Delsarte–Yudin bounds for 41 particles on the sphere S² with the double-Gaussian potential exp(−1.5r²) − 0.5 exp(−4.5r²)

N = 41 classical particles lie on the unit sphere in ℝ³, and r is the chord between two. The energy E sums exp(−1.5r²) − 0.5 exp(−4.5r²) over all 820 pairs, and E₀ is its minimum. Particles may coincide.

Bounds are rounded outwards (lower ones down, upper ones up). Gaps and the slack on the trial come from the printed bounds.

Write exp(−1.5r²) − 0.5 exp(−4.5r²) as f(t), with t = x·y = 1 − r²/2. The zonal polynomials of S² are P₁ = t, P₂ = (3t² − 1)/2, P₃ = (5t³ − 3t)/2, P₄ = (35t⁴ − 30t² + 3)/8, P₅ = (63t⁵ − 70t³ + 15t)/8, … By the addition theorem, each structure factor S_k = 1 + (2/41) Σ_pairs P_k(t) is a sum of squares. For h = Σ c_k P_k,
E = 840.5 c₀ − 20.5 h(1) + Σ_pairs (f − h) + 20.5 Σ_(k≥1) c_k S_k,
so E₀ ≥ 840.5 c₀ − 20.5 h(1) if h ≤ f and c₁, c₂, … ≥ 0. Numerically f = 0.138 + 0.261 P₁ + 0.175 P₂ + 0.0479 P₃ − 0.0220 P₄ − 0.0375 P₅ − 0.0295 P₆ + … The negative P₄ term rules out h = f.

Linear programs find h, and interval arithmetic proves h ≤ f. The dual optimum (uncertified) gives a particle w partners at each contact point t, and its first negative S_k shows the least degree worth trying next.
degree | t (w) with w ≥ 0.01 | f(t) | lower bound | next S_k ≤ −0.002 (k ≤ 30) | seconds
1 | −0.025 (40) | 0.046 | 37.8 | S₂ = −19 | 0.03
2 | −1 (10), 0.299 (30) | 0.002, 0.121 | 75.1 | S₃ = −20 | 0.03
3 | −0.834 (10.5), 0.111 (24.4), 1 (5.1) | 0.004, 0.069, 0.5 | 87.41 | S₆ = −4.0 | 0.02
6 | −1 (2.3), −0.767 (8.5), 0.113 (24.1), 1 (5.1) | 0.002, 0.005, 0.07, 0.5 | 87.51 | S₇ = −0.62 | 0.03
8 | −0.979 (3.2), −0.756 (7.2), 0.103 (24.4), 1 (5.2) | 0.003, 0.005, 0.068, 0.5 | 87.52 | S₁₁ = −0.17 | 0.03
11 | −0.978 (3.3), −0.754 (7.2), 0.104 (24.3), 1 (5.1) | 0.003, 0.005, 0.068, 0.5 | 87.52 | – | 0.03

The best of 300 descents puts the particles on 7 sites, to within r = 0.02: 2 sites holding 7, 2 sites holding 6 and 3 sites holding 5. Pairs of sites lie at t = −0.999 (×1), −0.859 (×2), −0.786 (×2), −0.744 (×1), −0.016 (×4), 0.007 (×4), 0.020 (×2), 0.235 (×1), 0.296 (×2), 0.358 (×2). Its S_k start 0.0077, 0.0087, 0.055, 14, 8.4, 0.97. Its verified energy gives 87.52 ≤ E₀ ≤ 88.58. Random positions average 113.55, so the correlation energy (the amount that the upper bound saves) is 24.97. Relative to the correlation energy, the gap is 203% at degree 1, 54% at 2, 4.7% at 3, 4.3% at 6, 4.2% at 8 and 4.2% at 11.

A short certificate is exactly
h = 0.11614 + 0.2132 P₁ + 0.1343 P₂ + 0.0363 P₃,
with h ≤ f proved on 9 subintervals. It has h(1) = 0.49994 against f(1) = 0.5, so E₀ ≥ 87.36. Its slack on the trial is 1.22. From unrounded values, the S_k supply 8.2% of that, including S₁ (2.8%) and S₃ (3.4%). The table shares out the rest, assigning the trial's pairs to the nearest local minimum of f − h.
t | P₁, P₂, P₃ | f | h | pairs | share of slack
−0.836 | −0.836, 0.548, −0.207 | 0.00405 | 0.00404 | 194 | 7.6%
0.111 | 0.111, −0.482, −0.163 | 0.06929 | 0.06922 | 524 | 83.7%
1 | 1, 1, 1 | 0.50000 | 0.49994 | 102 | 0.5%

The same h gives E₀ ≥ 0.05807N² − 0.24997N for every N.
N | lower | trial's sites × occupancy | upper
39 | 78.57 | 7×5 + 1×4 | 80.09
40 | 82.91 | 2×6 + 4×5 + 2×4 | 84.54
41 | 87.36 | 2×7 + 2×6 + 3×5 | 88.58
42 | 91.93 | 2×6 + 6×5 | 93.67
43 | 96.62 | 4×6 + 3×5 + 1×4 | 98.38

Must particles come close? If all pairs have r ≥ r₀, h ≤ f is only needed there, and degree 30 gives E ≥ 87.57 for r₀ = 0.02, E ≥ 87.84 for r₀ = 0.05 and E ≥ 88.84 for r₀ = 0.1. The last exceeds the upper bound, so every ground state has a pair with r < 0.1.